Replacing the long-range repulsion in 2,3-naphthoquinodimethane by a short-range lower bound

The molecule is C₁₂H₁₀, with the SMILES C=C1C=C2C=CC=CC2=CC1=C. Its 12 carbons, numbered in that order, have one π orbital each, and the 13 bonds are 1–2–…–12, 2–11 and 4–9. The Hamiltonian is H = −t Σ hᵢⱼ + U Σ nᵢ↑nᵢ↓ + Σ Vᵢⱼ(nᵢ − 1)(nⱼ − 1), where hᵢⱼ = Σσ (c†ᵢσ cⱼσ + h.c.) hops along a bond. Here t = 2.4 eV and U = 11.26 eV. The geometry is idealized as flat, with bonds of 1.4 Å, regular rings and radial bonds from the rings. The last sum has each pair of atoms once. At r Å apart, Vᵢⱼ is Ohno's form U/√(1 + (Ur/14.4)²) rounded to 0.01 eV, which at the shortest distances gives 7.59 eV at 1.40 Å, 5.25 eV at 2.425 Å and 4.68 eV at 2.80 Å.

E₀ is the lowest energy of this finite Pariser–Parr–Pople model with 12 π electrons. How much of the repulsion can a short-range model keep, while staying below it as an operator?

Bounds are rounded outwards (lower ones down, upper ones up), and the uniform repulsion W is rounded down. Errors come from the printed numbers.

Up to one-body terms the repulsion is ½Σᵢⱼ Vᵢⱼnᵢnⱼ, with Vᵢᵢ = U. Its rows for inequivalent atoms are:
atom 1: 11.26, 7.59, 5.25, 3.67, 2.87, 2.31, 2.20, 2.51, 3.28, 3.67, 5.25, 4.68
atom 2: 7.59, 11.26, 7.59, 5.25, 3.67, 2.87, 2.77, 3.28, 4.68, 5.25, 7.59, 5.25
atom 3: 5.25, 7.59, 11.26, 7.59, 5.25, 3.67, 3.28, 3.67, 5.25, 4.68, 5.25, 3.67
atom 4: 3.67, 5.25, 7.59, 11.26, 7.59, 5.25, 4.68, 5.25, 7.59, 5.25, 4.68, 3.28
atom 5: 2.87, 3.67, 5.25, 7.59, 11.26, 7.59, 5.25, 4.68, 5.25, 3.67, 3.28, 2.51
atom 6: 2.31, 2.87, 3.67, 5.25, 7.59, 11.26, 7.59, 5.25, 4.68, 3.28, 2.77, 2.20

Put xᵢ = nᵢ − 1, so that Σxᵢ = 0; all eigenvalues below are on such neutral vectors. If V − W is positive semidefinite on them, dropping ½x·(V − W)x can only lower the energy. This is Onsager's argument, and it leaves the repulsion W and a one-body potential. The simpler model's ground state, tried in the full H, also gives an upper bound. A uniform on-site W can be as large as V's least eigenvalue, 1.609 eV, whose charge pattern is (0.09, −0.34, 0.29, −0.46, 0.23, −0.17, 0.17, −0.23, 0.46, −0.29, 0.34, −0.09). With W = 1.6 eV, the dropped term's mean in H's numerical ground state is spread over V's eigenvectors as follows.

eigenvalue v | ⟨x²⟩ along it | ½(v − 1.6)⟨x²⟩
1.609 | 0.7891 | 0.004
1.964 | 0.6872 | 0.125
2.669 | 0.5794 | 0.310
2.757 | 0.5628 | 0.326
3.192 | 0.4914 | 0.391
4.840 | 0.3923 | 0.636
4.966 | 0.3096 | 0.521
7.725 | 0.1868 | 0.572
9.812 | 0.1942 | 0.797
11.817 | 0.1360 | 0.695
20.280 | 0.0644 | 0.601

A small semidefinite program then chooses, for each of three ranges, a W that is positive semidefinite on neutral vectors and makes that mean nearly least, and V − W ⪰ 0 is checked exactly after rounding. The table has one entry of each symmetry class where some W isn't 0.

atom or pair | V | W on-site | W up to one bond | W up to two bonds
1 | 11.26 | 4.86 | 5.22 | 6.21
2 | 11.26 | 0.36 | 3.80 | 4.89
3 | 11.26 | 3.64 | 4.09 | 5.71
4 | 11.26 | 0.40 | 4.07 | 4.94
5 | 11.26 | 2.87 | 3.44 | 5.97
6 | 11.26 | 1.67 | 5.43 | 6.13
1–2 | 7.59 | 0 | 1.37 | 2.29
2–3 | 7.59 | 0 | 0.96 | 2.08
2–11 | 7.59 | 0 | 1.06 | 1.62
3–4 | 7.59 | 0 | 1.25 | 1.98
4–5 | 7.59 | 0 | 1.00 | 2.18
4–9 | 7.59 | 0 | 1.46 | 1.76
5–6 | 7.59 | 0 | 1.44 | 2.51
6–7 | 7.59 | 0 | 2.26 | 2.74
1–3 | 5.25 | 0 | 0 | 1.12
1–11 | 5.25 | 0 | 0 | 0.31
2–4 | 5.25 | 0 | 0 | 0.18
2–10 | 5.25 | 0 | 0 | 0.21
3–5 | 5.25 | 0 | 0 | 0.87
3–9 | 5.25 | 0 | 0 | 0.26
4–6 | 5.25 | 0 | 0 | 0.34
4–8 | 5.25 | 0 | 0 | 0.34
5–7 | 5.25 | 0 | 0 | 0.49

Each interacting model's energy is certified by Barta's inequality in Lieb's cone of spin-reflection-positive states, in about 8.5 s. The best determinant found, which breaks spin symmetry with |n↑ − n↓| up to 0.68, gives −25.272 eV, which is 1.555 eV above the last row's upper bound. Errors are measured from that bound, as shares of this correlation energy.

W | largest eigenvalue of V − W | dropped term's mean in H's state | Σ⟨nᵢ↑nᵢ↓⟩ in the simpler model | E₀ ≥ | E₀ ≤ | lower bound's error
none (Hartree) | 20.28 | 8.492 | 3.00 | −37.276 | −24.340 | 672%
uniform on-site | 18.68 | 4.978 | 2.66 | −32.748 | −25.563 | 381%
on-site | 18.15 | 3.963 | 2.45 | −31.417 | −26.034 | 295%
up to one bond | 13.28 | 1.855 | 2.36 | −28.863 | −26.609 | 131%
up to two bonds | 9.97 | 0.862 | 2.26 | −27.743 | −26.768 | 59%
all of V | 0.00 | 0.000 | 2.20 | −26.828 | −26.827 | –

Cutting V off in the fluctuations x, while keeping the one-body potential, isn't safe. Taking U alone or U and the bonds' Vᵢⱼ as W leaves least eigenvalues of −9.65 and −11.87 eV in V − W, and gives energies of about −15.495 and −40.324 eV, the first of which is above E₀.